From DQ towards DQG, one inequality at a time: singlet phenylcarbene (C₇H₆), (4e, 4o)

The model geometry, chosen for the singlet, is C1, with these bond lengths in Å: C1–C2 1.39; C2–C3 1.42; C2–C7 1.42; C3–C4 1.37; C4–C5 1.39; C5–C6 1.39; C6–C7 1.38; C1–H1 1.09; C3–H2 1.08; C4–H3 1.08; C5–H4 1.08; C6–H5 1.08; C7–H6 1.08. Angles: C7–C2–C3 118°, C1–C2–C3 123°, C4–C3–C2 121°, C6–C7–C2 121°, H2–C3–C2 118°, H6–C7–C2 119°, H1–C1–C2 115°, H3–C4–C3 120°, H5–C6–C7 120°, H4–C5–C4 120°. Dihedrals: C7–C2–C3–C4 0°, C1–C2–C3–C4 165°, C6–C7–C2–C3 5°, C5–C4–C3–C2 −4°, H2–C3–C2–C7 177°, H6–C7–C2–C3 180°, H1–C1–C2–C3 151°, H3–C4–C3–C2 178°, H5–C6–C7–C2 177°, H4–C5–C4–C3 −178°. H is the Coulomb Hamiltonian of 4 electrons in the 4 natural orbitals of a singlet CASSCF/6-31G solution, with 22 inner orbitals kept full. This finite model is defined by its integrals in double precision, and its lower bounds say nothing about the continuum.

Orbitals (main atomic weights):
1: π(C–C); C2 2p 40%, C1 2p 26%, C7 2p 9%
2: nonbonding; C1 2p 48%, C1 2s 19%, C7 2p 10%
3: nonbonding; C1 2p 66%, C7 2p 13%
4: π*(C–C); C2 2p 42%, C1 2p 27%

The determinant Φ with occupations |2200⟩ lies at −268.3322 hartree. E is H's lowest singlet eigenvalue, in millihartree (mEh) from there, and −E will be called the correlation energy. Starting from the DQ lower bound, how much does each short violated inequality of type G buy?

Energy bounds are rounded outwards (lower ones down, upper ones up). The gaps and percentages that follow come from the printed numbers.

⟨H⟩ is linear in the one- and two-electron density matrices (the moments), so its minimum under conditions that every state obeys is a lower bound, here certified in interval arithmetic. The minimizing moments are called the optimum. With annihilators a, occupations n = a†a and their total N, ⟨B†B⟩ ≥ 0 for any linear combination B of monomials aa (D), a†a† (Q) or a†a (G). The moments are spin-invariant, and obey the sum rules ⟨X(N − 4)⟩ = ⟨XS_z⟩ = 0 for X = 1 or a†a.

Full CI (20 singlet functions) gives a state Ψ with the leading weights |2200⟩ 0.893, |2020⟩ 0.071, |1111⟩ 0.022, |0202⟩ 0.012, |0022⟩ 0.0012, |0220⟩ 0.00050 and occupations 1.950, 1.833, 0.167, 0.049. Ψ proves E ≤ −34.58 and is numerically exact, so a lower bound's gap to that is its own slack. DQ gives E ≥ −142.0, a gap of 311% of the correlation energy, and DQG gives E ≥ −36.90 (6.7%, in 0.02 s). Each step below finds a few monomials that expose a violation in the last optimum, imposes the condition on all their combinations (a small block of its matrix), and minimizes again. Progress is given as a share of the way from DQ to DQG. Moments are uncertified, and those of the DQ optimum include the occupations 1.402, 1.282, 0.784, 0.532.

Step 1. The optimum violates G on orbitals 1 [π(C–C)], 2, 3 [nonbonding] and 4 [π*(C–C)]. Take B₁ = a†₁↑a₄↑, B₂ = a†₄↓a₃↓ and B₃ = a†₁↑a₂↑.
rounded mean of | Ψ | DQ
B₁†B₁ = (1−n₁↑)n₄↑ = n₄↑ − n₁↑n₄↑ | 0.017 | 0.257
B₂†B₂ = n₃↓(1−n₄↓) = n₃↓ − n₃↓n₄↓ | 0.080 | 0.179
B₃†B₃ = (1−n₁↑)n₂↑ = n₂↑ − n₁↑n₂↑ | 0.021 | 0.086
B₁†B₂ = a†₄↑a₁↑a†₄↓a₃↓ = a†₄↑a†₄↓a₃↓a₁↑ | −0.002 | −0.131
B₁†B₃ = (1 − n₁↑)a†₄↑a₂↑ | 0.001 | −0.094
B₂†B₃ = a†₃↓a₄↓a†₁↑a₂↑ = a†₁↑a†₃↓a₄↓a₂↑ | −0.032 | −0.129
For B = B₁ + B₂ + B₃, the last column gives ⟨B†B⟩ = 0.257 + 0.179 + 0.086 − 2×0.131 − 2×0.094 − 2×0.129 = −0.186, against 0.052 in Ψ. Then E ≥ −138.9, up by 3.1, and 2.9% of the way.

Step 2. The optimum violates G on orbitals 1 [π(C–C)], 2, 3 [nonbonding] and 4 [π*(C–C)]. Take B₁ = a†₂↓a₁↓, B₂ = a†₁↑a₂↑ and B₃ = a†₃↓a₄↓.
rounded mean of | Ψ | after step 1
B₁†B₁ = n₁↓(1−n₂↓) = n₁↓ − n₁↓n₂↓ | 0.080 | 0.245
B₂†B₂ = (1−n₁↑)n₂↑ = n₂↑ − n₁↑n₂↑ | 0.021 | 0.136
B₃†B₃ = (1−n₃↓)n₄↓ = n₄↓ − n₃↓n₄↓ | 0.021 | 0.098
B₁†B₂ = a†₁↓a₂↓a†₁↑a₂↑ = a†₁↑a†₁↓a₂↓a₂↑ | 0.008 | −0.187
B₁†B₃ = a†₁↓a₂↓a†₃↓a₄↓ = a†₁↓a†₃↓a₄↓a₂↓ | −0.014 | −0.135
B₂†B₃ = a†₂↑a₁↑a†₃↓a₄↓ = a†₂↑a†₃↓a₄↓a₁↑ | −0.002 | −0.059
For B = B₁ + B₂ + B₃, the last column gives ⟨B†B⟩ = 0.245 + 0.136 + 0.098 − 2×0.187 − 2×0.135 − 2×0.059 = −0.283, against 0.106 in Ψ. Then E ≥ −133.8, up by 5.1, and 7.8% of the way.

Step 3. The optimum violates G on orbitals 1 [π(C–C)], 2, 3 [nonbonding] and 4 [π*(C–C)]. Take B₁ = a†₃↑a₂↑, B₂ = a†₂↓a₁↓ and B₃ = a†₁↑a₄↑.
rounded mean of | Ψ | after step 2
B₁†B₁ = n₂↑(1−n₃↑) = n₂↑ − n₂↑n₃↑ | 0.909 | 0.531
B₂†B₂ = n₁↓(1−n₂↓) = n₁↓ − n₁↓n₂↓ | 0.080 | 0.259
B₃†B₃ = (1−n₁↑)n₄↑ = n₄↑ − n₁↑n₄↑ | 0.017 | 0.222
B₁†B₂ = a†₂↑a₃↑a†₂↓a₁↓ = −a†₂↑a†₂↓a₃↑a₁↓ | 0.001 | 0.145
B₁†B₃ = a†₂↑a₃↑a†₁↑a₄↑ = −a†₁↑a†₂↑a₄↑a₃↑ | 0.046 | 0.246
B₂†B₃ = a†₁↓a₂↓a†₁↑a₄↑ = −a†₁↑a†₁↓a₄↑a₂↓ | −0.004 | −0.131
For B = 2B₁ − 2B₂ − 3B₃, the last column gives ⟨B†B⟩ = 4×0.531 + 4×0.259 + 9×0.222 − 8×0.145 − 12×0.246 − 12×0.131 = −0.526, against 3.501 in Ψ. Then E ≥ −133.3, up by 0.5, and 8.3% of the way.

Step 4. The optimum violates G on orbitals 1 [π(C–C)] and 3 [nonbonding]. Take B₁ = a†₃↑a₁↓, B₂ = a†₁↑a₃↓ and B₃ = a†₃↑a₃↓.
rounded mean of | Ψ | after step 3
B₁†B₁ = n₁↓(1−n₃↑) = n₁↓ − n₁↓n₃↑ | 0.895 | 0.384
B₂†B₂ = (1−n₁↑)n₃↓ = n₃↓ − n₁↑n₃↓ | 0.004 | 0.108
B₃†B₃ = (1−n₃↑)n₃↓ = n₃↓ − n₃↑n₃↓ | 0.011 | 0.092
B₁†B₂ = a†₁↓a₃↑a†₁↑a₃↓ = −a†₁↑a†₁↓a₃↓a₃↑ | 0.022 | −0.058
B₁†B₃ = (1 − n₃↑)a†₁↓a₃↓ | 0.002 | 0.199
B₂†B₃ = −n₃↓a†₃↑a₁↑ | 0.002 | 0.041
For B = B₁ + B₂ − 2B₃, the last column gives ⟨B†B⟩ = 0.384 + 0.108 + 4×0.092 − 2×0.058 − 4×0.199 − 4×0.041 = −0.216, against 0.971 in Ψ. Then E ≥ −132.7, up by 0.6, and 8.8% of the way.

Step 5. The optimum violates G on orbitals 1 [π(C–C)], 2, 3 [nonbonding] and 4 [π*(C–C)]. Take B₁ = a†₃↑a₃↓, B₂ = a†₁↑a₃↓ and B₃ = a†₂↑a₄↓.
rounded mean of | Ψ | after step 4
B₁†B₁ = (1−n₃↑)n₃↓ = n₃↓ − n₃↑n₃↓ | 0.011 | 0.119
B₂†B₂ = (1−n₁↑)n₃↓ = n₃↓ − n₁↑n₃↓ | 0.004 | 0.107
B₃†B₃ = (1−n₂↑)n₄↓ = n₄↓ − n₂↑n₄↓ | 0.003 | 0.087
B₁†B₂ = −n₃↓a†₁↑a₃↑ | 0.002 | 0.029
B₁†B₃ = a†₃↓a₃↑a†₂↑a₄↓ = −a†₂↑a†₃↓a₄↓a₃↑ | 0.000 | −0.067
B₂†B₃ = a†₃↓a₁↑a†₂↑a₄↓ = −a†₂↑a†₃↓a₄↓a₁↑ | 0.002 | 0.068
For B = 2B₁ − 2B₂ + 3B₃, the last column gives ⟨B†B⟩ = 4×0.119 + 4×0.107 + 9×0.087 − 8×0.029 − 12×0.067 − 12×0.068 = −0.165, against 0.047 in Ψ. Then E ≥ −132.6, up by 0.1, and 8.9% of the way.

Step 6. The optimum violates G on orbitals 1 [π(C–C)] and 3 [nonbonding]. Take B₁ = a†₃↑a₁↓, B₂ = a†₁↑a₁↓ and B₃ = a†₁↑a₃↓.
rounded mean of | Ψ | after step 5
B₁†B₁ = n₁↓(1−n₃↑) = n₁↓ − n₁↓n₃↑ | 0.895 | 0.375
B₂†B₂ = (1−n₁↑)n₁↓ = n₁↓ − n₁↑n₁↓ | 0.011 | 0.113
B₃†B₃ = (1−n₁↑)n₃↓ = n₃↓ − n₁↑n₃↓ | 0.004 | 0.106
B₁†B₂ = −n₁↓a†₁↑a₃↑ | −0.002 | −0.194
B₁†B₃ = a†₁↓a₃↑a†₁↑a₃↓ = −a†₁↑a†₁↓a₃↓a₃↑ | 0.022 | −0.043
B₂†B₃ = (1 − n₁↑)a†₁↓a₃↓ | −0.002 | −0.030
For B = B₁ + 2B₂ + B₃, the last column gives ⟨B†B⟩ = 0.375 + 4×0.113 + 0.106 − 4×0.194 − 2×0.043 − 4×0.030 = −0.049, against 0.971 in Ψ. Then E ≥ −132.6, with no visible gain.

Step 7. The optimum violates G on orbitals 1 [π(C–C)], 2 [nonbonding] and 4 [π*(C–C)]. Take B₁ = a†₁↑a₂↓, B₂ = a†₂↑a₂↓ and B₃ = a†₄↑a₄↓.
rounded mean of | Ψ | after step 6
B₁†B₁ = (1−n₁↑)n₂↓ = n₂↓ − n₁↑n₂↓ | 0.0148 | 0.1794
B₂†B₂ = (1−n₂↑)n₂↓ = n₂↓ − n₂↑n₂↓ | 0.0110 | 0.1045
B₃†B₃ = (1−n₄↑)n₄↓ = n₄↓ − n₄↑n₄↓ | 0.0111 | 0.1021
B₁†B₂ = −n₂↓a†₂↑a₁↑ | −0.0007 | −0.0988
B₁†B₃ = a†₂↓a₁↑a†₄↑a₄↓ = a†₂↓a†₄↑a₄↓a₁↑ | 0.0005 | 0.0082
B₂†B₃ = a†₂↓a₂↑a†₄↑a₄↓ = a†₂↓a†₄↑a₄↓a₂↑ | −0.0081 | −0.0795
For B = 2B₁ + 4B₂ + 3B₃, the last column gives ⟨B†B⟩ = 4×0.1794 + 16×0.1045 + 9×0.1021 − 16×0.0988 + 12×0.0082 − 24×0.0795 = −0.0819, against 0.1355 in Ψ. Then E ≥ −132.5, up by 0.1, and 9.0% of the way.

Step 8. The optimum violates G on orbitals 2, 3 [nonbonding] and 4 [π*(C–C)]. Take B₁ = a†₄↑a₂↓, B₂ = a†₄↑a₃↓ and B₃ = a†₄↑a₄↓.
rounded mean of | Ψ | after step 7
B₁†B₁ = n₂↓(1−n₄↑) = n₂↓ − n₂↓n₄↑ | 0.8952 | 0.4182
B₂†B₂ = n₃↓(1−n₄↑) = n₃↓ − n₃↓n₄↑ | 0.0735 | 0.3172
B₃†B₃ = (1−n₄↑)n₄↓ = n₄↓ − n₄↑n₄↓ | 0.0111 | 0.1016
B₁†B₂ = (1 − n₄↑)a†₂↓a₃↓ | 0.0001 | −0.0332
B₁†B₃ = (1 − n₄↑)a†₂↓a₄↓ | −0.0015 | −0.1640
B₂†B₃ = (1 − n₄↑)a†₃↓a₄↓ | 0.0005 | 0.1251
For B = B₁ − B₂ + 3B₃, the last column gives ⟨B†B⟩ = 0.4182 + 0.3172 + 9×0.1016 + 2×0.0332 − 6×0.1640 − 6×0.1251 = −0.0184, against 1.0564 in Ψ. Then E ≥ −132.5, with no visible gain.

Step 9. The optimum violates G on orbitals 1 [π(C–C)], 2, 3 [nonbonding] and 4 [π*(C–C)]. Take B₁ = a†₄↑a₂↓, B₂ = a†₃↑a₁↓ and B₃ = a†₃↑a₃↓.
rounded mean of | Ψ | after step 8
B₁†B₁ = n₂↓(1−n₄↑) = n₂↓ − n₂↓n₄↑ | 0.8952 | 0.4174
B₂†B₂ = n₁↓(1−n₃↑) = n₁↓ − n₁↓n₃↑ | 0.8950 | 0.3792
B₃†B₃ = (1−n₃↑)n₃↓ = n₃↓ − n₃↑n₃↓ | 0.0109 | 0.1172
B₁†B₂ = a†₂↓a₄↑a†₃↑a₁↓ = −a†₂↓a†₃↑a₄↑a₁↓ | 0.0016 | 0.0652
B₁†B₃ = a†₂↓a₄↑a†₃↑a₃↓ = −a†₂↓a†₃↑a₄↑a₃↓ | 0.0003 | −0.0615
B₂†B₃ = (1 − n₃↑)a†₁↓a₃↓ | 0.0021 | 0.1909
For B = 2B₁ − 5B₂ + 9B₃, the last column gives ⟨B†B⟩ = 4×0.4174 + 25×0.3792 + 81×0.1172 − 20×0.0652 − 36×0.0615 − 90×0.1909 = −0.0562, against 26.6285 in Ψ. Then E ≥ −132.5, with no visible gain.

At step 9, withdrawing the block of step 1, 2, 3, 4, 5, 6, 7, 8 or 9 would cost 0.7, 6.4, 0.2, under 0.1, 0.1, under 0.1, under 0.1, under 0.1 or under 0.1 mEh. After step 9 the search finds nothing more to add. After step 9, the whole matrix still has an eigenvalue of −0.76 in G.